The saturation field of the spin-(1, 2) Heisenberg chain with single-ion anisotropy and biquadratic exchange

Each cell n ∈ ℤ has spins aₙ and bₙ of lengths 1 and 2 (ħ = 1), and

H = H₀ − h Sᶻ_total, with H₀ = Σₙ [aₙ·bₙ + bₙ·aₙ₊₁ − 0.5 [(aᶻₙ)² + (bᶻₙ)²] − 0.2 [(aₙ·bₙ)² + (bₙ·aₙ₊₁)²]].

Bracket h_sat, the least h at which the polarized state is a ground state.

Bounds and percentage ranges are rounded outwards (lower ends down, upper ends up), but values after ≈ are rounded to the nearest. Excesses come from the printed numbers.

The polarized state has ⟨H₀⟩ = 2 × 2 − 0.5 × 1 − 0.5 × 4 − 2 × 0.2 × 4 = −0.1 per cell. A magnon (one spin lowered by a step) of momentum k costs an eigenvalue of h + T, where the Hermitian matrix T has

T_aa = −2.7, T_bb = −0.1, T_ab = 0.8√2 (1 + e^(−ik)).

With u = cos k, det(h + T) = h² − 2.8h − 2.56u − 2.29. This is h² − 2.8h − 4.85 at k = 0 and (h − 2.7)(h − 0.1) at k = π. Over all k, the largest root in h occurs at k = 0. Below it a magnon lowers the energy, so h_sat ≥ h₁ = (14 + √681)/10 ≈ 4.00960.

N magnons that change H₀ by E prove h_sat ≥ −E/N. A site named twice is lowered twice. On Bloch sums of the magnon pairs a₁a₁, a₁b₁, b₁b₁ and b₁a₂ with momentum 0, H₀ changes by [[−8.8, 1.4√2, −0.4√6, 1.4√2], [1.4√2, −2.6, √3, 0], [−0.4√6, √3, −1.6, √3], [1.4√2, 0, √3, −2.6]], with lowest level at most −10.2679, so h_sat ≥ 5.1339, above h₁. Each row below limits the span from the first magnon to the last, in sites ordered a₁, b₁, a₂, …, which cramps the larger N.

N | greatest span | states | momentum | mean span | h_sat ≥ | above h₁?
2 | 48 | 98 | 0 | 0.2 | 5.2066 | yes
3 | 24 | 649 | 0 | 4.2 | 4.8255 | yes
4 | 12 | 885 | 0 | 6.8 | 5.1895 | yes
5 | 8 | 872 | 0 | 5.6 | 4.9319 | yes
6 | 6 | 662 | 0 | 4.3 | 4.9809 | yes

The two magnons favour a₁a₁ (74%), a₁b₁ (8.9%) and b₁a₂ (8.9%), with the rest spread over other configurations.

From above, H is the sum of the translates of

K = a₁·b₁ + b₁·a₂ − (1/4) [(aᶻ₁)² + (aᶻ₂)²] − (1/2) (bᶻ₁)² − (1/5) [(a₁·b₁)² + (b₁·a₂)²] − h[(1/2) (aᶻ₁ + aᶻ₂) + bᶻ₁],

whose polarized state lies below all its states with 1, 2, 3 and 4 magnons beyond h ≈ 4.010, 5.3601, 4.913 and 4.957 respectively (no larger number needs more than the highest of these), so h_sat ≤ 5.361. Longer runs of sites, and added terms that cancel between translates, give these upper bounds:

best cluster tried of each length | equal shares | best terms added | excess over 5.2066 | time
a₁b₁a₂ | 5.361 | 5.361 | 3.0% | 0.08 s
a₁…b₂ | 7.787 | 5.269 | 1.2% | 0.2 s
a₁…a₃ | 7.344 | 5.225 | 0.35% | 0.9 s

So 5.2066 ≤ h_sat ≤ 5.225, which exceeds h₁ by 29.8 to 30.4%. The lower bound comes from the row with N = 2 and greatest span 48, and the upper from the row a₁…a₃, by separate certificates that are not printed.

With coupling g on (aₙ·bₙ)² + (bₙ·aₙ₊₁)², and 2, 3 and 4 magnons kept within spans of only 32, 16 and 10 sites, which can understate or hide their binding:

g | h₁ | reached at | from 2 to 4 magnons | best upper bound on a₁…a₃
−0.1 | (17 + 2√211)/10 ≈ 4.6052 | k = 0 | 4.9192 (N = 2) | 4.9635
−0.3 | (11 + 2√134)/10 ≈ 3.4152 | k = 0 | 5.5521 (N = 2) | 5.5600
−0.4 | (8 + √409)/10 ≈ 2.8224 | k = 0 | 5.9168 (N = 2) | 5.9204
−0.6 | (2 + √209)/10 ≈ 1.6457 | k = 0 | 6.6724 (N = 2) | 6.6732
−0.8 | 0.5 | k = 0 | 7.4459 (N = 2) | 7.4461